14 free fermions in a floor plan of twelve rectangles

· · · A ·
B C D E F
G H I J ·
· · K L ·

The lettered columns are 2, 2, 1, 2 and 2 wide, and the rows, from the top, 2, 1, 2 and 2 high. Spinless fermions fill the lowest 14 levels λₙ of the continuum −∇² in their union, which has hard walls. Bound each level and the total energy. Do these levels obey Pólya's conjecture?

Bounds are rounded outwards (lower ones down, upper ones up), and the levels' ratios to Pólya's bound are rounded down. Gaps and percentages come from the printed bounds.

With area 33, the Li–Yau bound on the sum is 2π×14²/33 ≥ 37.31. Cutting the region into rectangles, and freeing each side that isn't entirely wall, lowers every level. A rectangle's levels are π² times the sum of (half-waves/length)² along x and y:

piece | size | hard on | levels/π²
A | 2×2 | left, right, top | (1/2)² + (1/4)² = 5/16; too high: (1/2)² + (3/4)² = 13/16
BCGH | 4×3 | left, bottom, top | (1/8)² + (1/3)² = 73/576; (3/8)² + (1/3)² = 145/576; (1/8)² + (2/3)² = 265/576; (5/8)² + (1/3)² = 289/576; too high: (3/8)² + (2/3)² = 337/576
DEIJ | 3×3 | no side | 0 + 0 = 0; 0 + (1/3)² = 1/9; (1/3)² + 0 = 1/9; (1/3)² + (1/3)² = 2/9; 0 + (2/3)² = 4/9; (2/3)² + 0 = 4/9; (1/3)² + (2/3)² = 5/9; (2/3)² + (1/3)² = 5/9; too high: (2/3)² + (2/3)² = 8/9
F | 2×1 | right, bottom, top | too high: (1/4)² + 1 = 17/16
KL | 3×2 | left, right, bottom | (1/3)² + (1/4)² = 25/144; (2/3)² + (1/4)² = 73/144; too high: (1/3)² + (3/4)² = 97/144

Hard partitions raise every level:

piece | size | levels/π²
A | 2×2 | (1/2)² + (1/2)² = 1/2; too high: (1/2)² + 1 = 5/4
BCDEGHIJ | 7×3 | (1/7)² + (1/3)² = 58/441; (2/7)² + (1/3)² = 85/441; (3/7)² + (1/3)² = 130/441; (4/7)² + (1/3)² = 193/441; (1/7)² + (2/3)² = 205/441; (2/7)² + (2/3)² = 232/441; (5/7)² + (1/3)² = 274/441; (3/7)² + (2/3)² = 277/441; (4/7)² + (2/3)² = 340/441; (6/7)² + (1/3)² = 373/441; (5/7)² + (2/3)² = 421/441; too high: (1/7)² + 1 = 50/49
F | 2×1 | too high: (1/2)² + 1 = 5/4
KL | 3×2 | (1/3)² + (1/2)² = 13/36; (2/3)² + (1/2)² = 25/36; too high: (1/3)² + 1 = 10/9

Crouzeix–Raviart levels μₙ on triangles of diameter at most h give 1/λₙ ≤ 1/μₙ + (0.1893h)² (Liu). This proves λ₁₇ ≥ 9.24, which lets the Lehmann–Goerisch method turn 16 piecewise polynomial Ritz functions into lower bounds. Level by level, there are four lower bounds and two upper ones:

n | ≥ cut | ≥ enclosing 9×7 box | ≥ Liu | ≥ Lehmann | ≤ Ritz | ≤ partitioned
1 | 0 | 0.323 | 1.030 | 1.03719 | 1.03720 | 1.299
2 | 1.096 | 0.688 | 1.601 | 1.60583 | 1.60585 | 1.903
3 | 1.096 | 0.927 | 2.204 | 2.21909 | 2.21911 | 2.910
4 | 1.250 | 1.293 | 2.588 | 2.60737 | 2.60738 | 3.565
5 | 1.713 | 1.298 | 3.422 | 3.44501 | 3.44502 | 4.320
6 | 2.193 | 1.902 | 4.103 | 4.13603 | 4.13605 | 4.588
7 | 2.484 | 1.934 | 4.296 | 4.33369 | 4.33371 | 4.935
8 | 3.084 | 2.150 | 4.837 | 4.87598 | 4.87599 | 5.193
9 | 4.386 | 2.300 | 5.170 | 5.21872 | 5.21875 | 6.133
10 | 4.386 | 2.755 | 5.748 | 5.81552 | 5.81557 | 6.200
11 | 4.540 | 2.909 | 6.126 | 6.18613 | 6.18616 | 6.854
12 | 4.951 | 3.247 | 6.505 | 6.57925 | 6.57931 | 7.610
13 | 5.003 | 3.344 | 7.079 | 7.16845 | 7.16857 | 8.348
14 | 5.483 | 3.710 | 7.839 | 7.96520 | 7.96548 | 9.423

Below, bracketing sums the cut and partitioned columns, and the finer Liu row and the last row sum theirs. The other rows are separate runs. Rows with a polynomial degree use Lehmann–Goerisch and Ritz, on meshes that are plain or graded towards the re-entrant corners. Liu's totals are compared with the last upper bound.

method | size | total ≥ | total ≤ | gap/upper | time
bracketing | 5 and 4 pieces | 41.6 | 73.3 | 43% | –
Liu, h = 0.71 | 448 edges | 55.14 | – | 13% | 60 ms
Liu, h = 0.18 | 7552 edges | 62.54 | – | 1.0% | 1.2 s
degree 2 | 129 functions | no bound, as Ritz value 16 is 9.369 | 65.84 | – | 10 ms
degree 3 | 313 functions | 62.2 | 63.4 | 1.9% | 40 ms
degree 3, graded | 757 functions | 62.91 | 63.29 | 0.60% | 80 ms
degree 5, graded | 3441 functions | 63.19346 | 63.19415 | 0.0011% | 0.3 s

Pólya's λₙ ≥ 4πn/33 holds for all 14: in order, the levels are at least 2.72, 2.10, 1.94, 1.71, 1.80, 1.81, 1.62, 1.60, 1.52, 1.52, 1.47, 1.43, 1.44, 1.49 times as high. Summed, it would give 39.98, or 63% of the last upper bound.